The three lowest ⁵Pᵉ levels of Ar¹⁴⁺, by Lehmann's method

Ar¹⁴⁺ has four electrons around a clamped point nucleus of charge Z = 18. In the continuum, H = Σᵢ(pᵢ²/2 − 18/rᵢ) + Σᵢ<ⱼ 1/rᵢⱼ hartree. The sector ⁵Pᵉ has spin 2, L = 1 and even parity, with multiplets at E₁ ≤ E₂ ≤ …. Enclose E₁, E₂ and E₃.

Bounds and ranges are rounded outwards (lower ends down, upper ends up), with c and η rounded up. Gaps and the last table's ranges come from the printed numbers.

For a large nuclear charge Z, first-order perturbation theory gives:
order as Z → ∞ | configuration | energy | at Z = 18
1 | 1s2s2p² | −(7/8)Z² + 1.0691Z | −264.26
2 | 98.2% 1s2s2p3p, 1.3% 1s2p²3s and 0.5% 1s2p²3d | −(29/36)Z² + 0.8332Z | −246.00
3 | 97.9% 1s2p²3s, 1.1% 1s2s2p3p and 1.0% 1s2p²3d | −(29/36)Z² + 0.8765Z | −245.22
4 | 98.4% 1s2p²3d, 0.9% 1s2p²3s and 0.7% 1s2s2p3p | −(29/36)Z² + 0.9370Z | −244.13

Lehmann's method needs a proved count of the ⁵Pᵉ levels below some ρ. Bazley's inequality 1/r₁₂ ≥ P(P r₁₂ P)⁻¹P gives solvable Hamiltonians below H, where P projects on pairs from a set of hydrogenic and compact Slater-type orbitals. All omitted orbitals of each l are lowered to the first of them (marked ≥) and feel no repulsion, so the lowest state that uses one is infinitely degenerate, and caps every bound.
orbitals | states | cap (core + omitted orbitals) | E₁ ≥ | E₂ ≥ | E₃ ≥ | E₄ ≥
no repulsion | – | – | −283.5 | −261 | −261 | −261
1s–3s, 2p–3p, 3d | 36 | ⁴P° + ≥4p at −244.526 | −266.726 | −248.120 | −247.401 | −246.512
1s–3s, 2p–3p, 3d + 2 compact | 115 | ⁴P° + ≥4p at −243.852 | −265.648 | −247.234 | −246.533 | −245.796
1s–3s, 2p–3p, 3d + 5 compact | 496 | ⁴P° + ≥4p at −243.627 | −265.132 | −246.809 | −246.072 | −245.357
1s–3s, 2p–4p, 3d–4d + 5 compact | 1251 | ⁴Pᵉ + ≥4s at −242.487 | −265.123 | −246.736 | −246.062 | −245.253
1s–3s, 2p–4p, 3d–4d + 9 compact | 3959 | ⁴Pᵉ + ≥4s at −242.424 | −265.017 | −246.647 | −245.920 | −245.057
1s–3s, 2p–4p, 3d–4d + 25 compact | 65954 | ⁴Pᵉ + ≥4s at −242.381 | −264.955 | −246.581 | −245.816 | −244.920

From above, 500 Gaussians exp(−Σ aᵢⱼ rᵢ·rⱼ) times one component of u × v, with u and v linear in the rᵢ, projected on ⁵Pᵉ, give E₁ ≤ −264.92649, E₂ ≤ −246.560 and E₃ ≤ −245.791. E₁ and E₂ are at least 18 apart; E₂ and E₃ are at least 0.74 apart; E₃ and E₄ are at least 0.87 apart. So exactly three levels lie below ρ = −244.920.

If (H − x)(H − ρ)/(H + c) is negative on a j-dimensional trial space, with H + c > 0, at least j levels lie between x and ρ. For normalized Ritz vectors ψᵢ with values Uᵢ, the inverse is needed only on Rᵢ = (H − Uᵢ)ψᵢ, and only from above (Goerisch). Split H into kinetic and potential energy, T + V. In this sector H ≥ −264.955, so a dilation gives 0.78T + V ≥ −264.955/0.78. Hence H + c ≥ 0.22(T + 40) for c = 349 ≥ 0.22 × 40 + 264.955/0.78. Heat kernels then give a matrix η ≥ ⟨Rᵢ,(T + 40)⁻¹Rⱼ⟩. As (ρ + c)/0.22 ≤ 474, level i loses about 474ηᵢᵢ/(ρ − Uᵢ) while that is well below the spacings. Otherwise a higher vector's loss can drag down the levels beneath it. The proved bounds solve the whole 3×3 problem, in ball arithmetic.
25 Gaussians (6.6 s):
  U₁ = −264.661, ‖R₁‖² = 11700, η₁₁ = 0.209, proved E₁ ≥ −317.7
  U₂ = −245.981, ‖R₂‖² = 12200, η₂₂ = 0.426, proved E₂ ≥ −312.8
  U₃ = −245.459, ‖R₃‖² = 11100, η₃₃ = 0.272, proved E₃ ≥ −269.4
70 Gaussians (29 s):
  U₁ = −264.905, ‖R₁‖² = 4020, η₁₁ = 0.0166, proved E₁ ≥ −265.304
  U₂ = −246.520, ‖R₂‖² = 3660, η₂₂ = 0.0291, proved E₂ ≥ −257.4
  U₃ = −245.752, ‖R₃‖² = 4300, η₃₃ = 0.0227, proved E₃ ≥ −254.32
200 Gaussians (170 s):
  U₁ = −264.9246, ‖R₁‖² = 1560, η₁₁ = 0.00186, proved E₁ ≥ −264.9685
  U₂ = −246.556, ‖R₂‖² = 1660, η₂₂ = 0.00373, proved E₂ ≥ −248.00
  U₃ = −245.785, ‖R₃‖² = 1600, η₃₃ = 0.00398, proved E₃ ≥ −247.55
500 Gaussians (1100 s):
  U₁ = −264.92649, ‖R₁‖² = 555, loss ≈ 474 × 2.40×10⁻⁴/20.0 = 0.0057, proved E₁ ≥ −264.93217
  U₂ = −246.560, ‖R₂‖² = 579, loss ≈ 474 × 4.37×10⁻⁴/1.64 = 0.13, proved E₂ ≥ −246.687
  U₃ = −245.791, ‖R₃‖² = 572, loss ≈ 474 × 5.47×10⁻⁴/0.871 = 0.30, proved E₃ ≥ −246.087

Lower bounds with 500 Gaussians, and gaps relative to binding energies of about 31.5, 13.2 and 12.4:
method | E₁ | E₂ | E₃
comparison Hamiltonian | −264.955 (0.091%) | −246.581 (0.16%) | −245.816 (0.20%)
Lehmann without the weight 1/(H + c) | −903 (2000%) | −600 (2700%) | −292.6 (377%)
one vector, ρ = the next comparison level | −264.93255 (0.019%) | −246.834 (2.1%) | −246.087 (2.4%)
one vector, ρ = the bound just proved for the level above | −264.93266 (0.020%) | −246.988 (3.2%) | −246.087 (2.4%)
all three vectors together | −264.93217 (0.018%) | −246.687 (0.96%) | −246.087 (2.4%)
For E₁, moving ρ from −246.581 to −244.920 by including the higher vectors narrows the gap by a factor of 1.1.

A core with L = 0 and even parity can't couple with a free electron to Pᵉ. The ⁵Pᵉ continuum starts at the lowest ⁴P° level of Ar¹⁵⁺, which a separate calculation puts in [−233.4076, −233.4072]. The best enclosures follow, with each binding energy also written as 112.5/ν². The last two columns are the trial states', and uncertified.
i | Eᵢ | Eᵢ − E₁ | binding | ν | ⟨Σrᵢ⟩ | repulsion
1 | [−264.93217, −264.92649] | 0 | [31.5188, 31.5250] | [1.88907, 1.88926] | 1.04 | 17.90
2 | [−246.581, −246.560] | [18.345, 18.373] | [13.152, 13.174] | [2.9222, 2.9247] | 1.52 | 13.87
3 | [−245.816, −245.791] | [19.110, 19.142] | [12.383, 12.409] | [3.0109, 3.0142] | 1.51 | 14.63